A Robin wall in a quadratic-plus-cubic potential

(a) A particle on x > 0, with ψ′(0) = −(1/4)ψ(0), has H = −d²/dx² + V with V = x³/2 + x² (ħ²/2m = 1). Enclose its lowest energy E₀.
(b) As in (a), with V = x³/2 + 2x².
(c) As in (a), with V = x³/2 + 4x².

Bounds are rounded outwards (lower ones down, upper ones up). Gaps and percentages come from the rounded numbers as printed.

(a) The energy is ∫(ψ′² + Vψ²) − (1/4)ψ(0)². Completing the square with any W gives ∫((ψ′ + Wψ)² + Uψ²), with U = V + W′ − W², plus a boundary term. The boundary term is (W(0) − 1/4)ψ(0)², so W(0) = 1/4 gives E₀ ≥ inf U.

For W = 1/4, U = x³/2 + x² − 1/16, and
  U + 1/16 = x³/2 + x² ≥ 0
so E₀ ≥ −1/16 > −0.063.

With W = 1/4 + ax, inf U is largest near a = 1.01. For W = 1/4 + x, U = x³/2 + x² + 1 − (x² + x/2 + 1/16), and
  U − 59/80 = x³/2 − x/2 + 1/5 = (x − 3/5)²(x/2 + 11/20) + (1/20)(x − 1/5)² ≥ 0
so E₀ ≥ 59/80 > 0.737.

Upper bound. In this form of the energy a trial state needs no condition at 0. Take ψ = (1 + 2x)φ with φ = e^(−2x), so that ψ′/φ = −4x. Averaging over the normalized φ², ⟨xⁿ⁺¹⟩/⟨xⁿ⟩ = (n + 1)/4, so ⟨x⟩ = 1/4, ⟨x²⟩ = 1/8, ⟨x³⟩ = 3/32, ⟨x⁴⟩ = 3/32 and ⟨x⁵⟩ = 15/128. Then
  norm = ⟨4x² + 4x + 1⟩ = 1/2 + 1 + 1 = 5/2
  kinetic = ⟨16x²⟩ = 2
  potential = ⟨2x⁵ + 6x⁴ + 9x³/2 + x²⟩ = 15/64 + 9/16 + 27/64 + 1/8 = 43/32
Also ψ(0)²/∫φ² = 4, so E₀ ≤ (2 + 43/32 − 1)/(5/2) = 15/16 < 0.938.

Take ψ = (1 + 5x/2 + 9x²/2)φ with φ = e^(−3x), so that ψ′/φ = −27x²/2 + 3x/2 − 1/2. Averaging over the normalized φ², ⟨xⁿ⁺¹⟩/⟨xⁿ⟩ = (n + 1)/6, so ⟨x⟩ = 1/6, ⟨x²⟩ = 1/18, ⟨x³⟩ = 1/36, ⟨x⁴⟩ = 1/54, ⟨x⁵⟩ = 5/324, ⟨x⁶⟩ = 5/324 and ⟨x⁷⟩ = 35/1944. Then
  norm = ⟨81x⁴/4 + 45x³/2 + 61x²/4 + 5x + 1⟩ = 3/8 + 5/8 + 61/72 + 5/6 + 1 = 265/72
  kinetic = ⟨729x⁴/4 − 81x³/2 + 63x²/4 − 3x/2 + 1/4⟩ = 27/8 − 9/8 + 7/8 − 1/4 + 1/4 = 25/8
  potential = ⟨81x⁷/8 + 63x⁶/2 + 241x⁵/8 + 71x⁴/4 + 11x³/2 + x²⟩ = 35/192 + 35/72 + 1205/2592 + 71/216 + 11/72 + 1/18 = 8659/5184
Also ψ(0)²/∫φ² = 6, so E₀ ≤ (25/8 + 8659/5184 − 3/2)/(265/72) = 17083/19080 < 0.896.

So 0.737 ≤ E₀ ≤ 0.896, a gap of 17% of the height above the sum of min V and the bare contact level (0.939). Numerically (uncertified) E₀ ≈ 0.8763. On the same scale the lower bounds −0.063 and 0.737 miss it by 100% and 15%, and the upper bounds 0.938 and 0.896 by 6.6% and 2.1%.

(b) The boundary term is (W(0) − 1/4)ψ(0)², so W(0) = 1/4 gives E₀ ≥ inf U.

For W = 1/4, U = x³/2 + 2x² − 1/16, and
  U + 1/16 = x³/2 + 2x² ≥ 0
so E₀ ≥ −1/16 > −0.063.

With W = 1/4 + ax, inf U is largest near a = 1.33. For W = 1/4 + 4x/3, U = x³/2 + 2x² + 4/3 − (16x²/9 + 2x/3 + 1/16), and
  U − 21/20 = x³/2 + 2x²/9 − 2x/3 + 53/240 = (x − 1/2)²(x/2 + 97/192) + (125/576)(x − 33/50)² ≥ 0
so E₀ ≥ 21/20 = 1.05.

Upper bound. Take ψ = (1 + 9x/4)φ with φ = e^(−9x/4), so that ψ′/φ = −81x/16. Averaging over the normalized φ², ⟨xⁿ⁺¹⟩/⟨xⁿ⟩ = 2(n + 1)/9, so ⟨x⟩ = 2/9, ⟨x²⟩ = 8/81, ⟨x³⟩ = 16/243, ⟨x⁴⟩ = 128/2187 and ⟨x⁵⟩ = 1280/19683. Then
  norm = ⟨81x²/16 + 9x/2 + 1⟩ = 1/2 + 1 + 1 = 5/2
  kinetic = ⟨6561x²/256⟩ = 81/32
  potential = ⟨81x⁵/32 + 99x⁴/8 + 19x³/2 + 2x²⟩ = 40/243 + 176/243 + 152/243 + 16/81 = 416/243
Also ψ(0)²/∫φ² = 9/2, so E₀ ≤ (81/32 + 416/243 − 9/8)/(5/2) = 24247/19440 < 1.248.

So 1.050 ≤ E₀ ≤ 1.248, a gap of 16% of the height above the sum of min V and the bare contact level (1.24). Numerically (uncertified) E₀ ≈ 1.1778. On the same scale the lower bounds −0.063 and 1.050 miss it by 100% and 10%, and the upper by 5.7%.

(c) The boundary term is (W(0) − 1/4)ψ(0)², so W(0) = 1/4 gives E₀ ≥ inf U.

For W = 1/4, U = x³/2 + 4x² − 1/16, and
  U + 1/16 = x³/2 + 4x² ≥ 0
so E₀ ≥ −1/16 > −0.063.

With W = 1/4 + ax, inf U is largest near a = 1.83. For W = 1/4 + 7x/4, U = x³/2 + 4x² + 7/4 − (49x²/16 + 7x/8 + 1/16), and
  U − 3/2 = x³/2 + 15x²/16 − 7x/8 + 3/16 = (x − 1/3)²(x/2 + 113/96) + (3/32)(x − 7/9)² ≥ 0
so E₀ ≥ 3/2 = 1.5.

Upper bound. Take ψ = (1 + 5x/2)φ with φ = e^(−5x/2), so that ψ′/φ = −25x/4. Averaging over the normalized φ², ⟨xⁿ⁺¹⟩/⟨xⁿ⟩ = (n + 1)/5, so ⟨x⟩ = 1/5, ⟨x²⟩ = 2/25, ⟨x³⟩ = 6/125, ⟨x⁴⟩ = 24/625 and ⟨x⁵⟩ = 24/625. Then
  norm = ⟨25x²/4 + 5x + 1⟩ = 1/2 + 1 + 1 = 5/2
  kinetic = ⟨625x²/16⟩ = 25/8
  potential = ⟨25x⁵/8 + 55x⁴/2 + 41x³/2 + 4x²⟩ = 3/25 + 132/125 + 123/125 + 8/25 = 62/25
Also ψ(0)²/∫φ² = 5, so E₀ ≤ (25/8 + 62/25 − 5/4)/(5/2) = 871/500 = 1.742.

So 1.500 ≤ E₀ ≤ 1.742, a gap of 14% of the height above the sum of min V and the bare contact level (1.72). Numerically (uncertified) E₀ ≈ 1.6551. On the same scale the lower bounds −0.063 and 1.500 miss it by 100% and 9.0%, and the upper by 5.1%.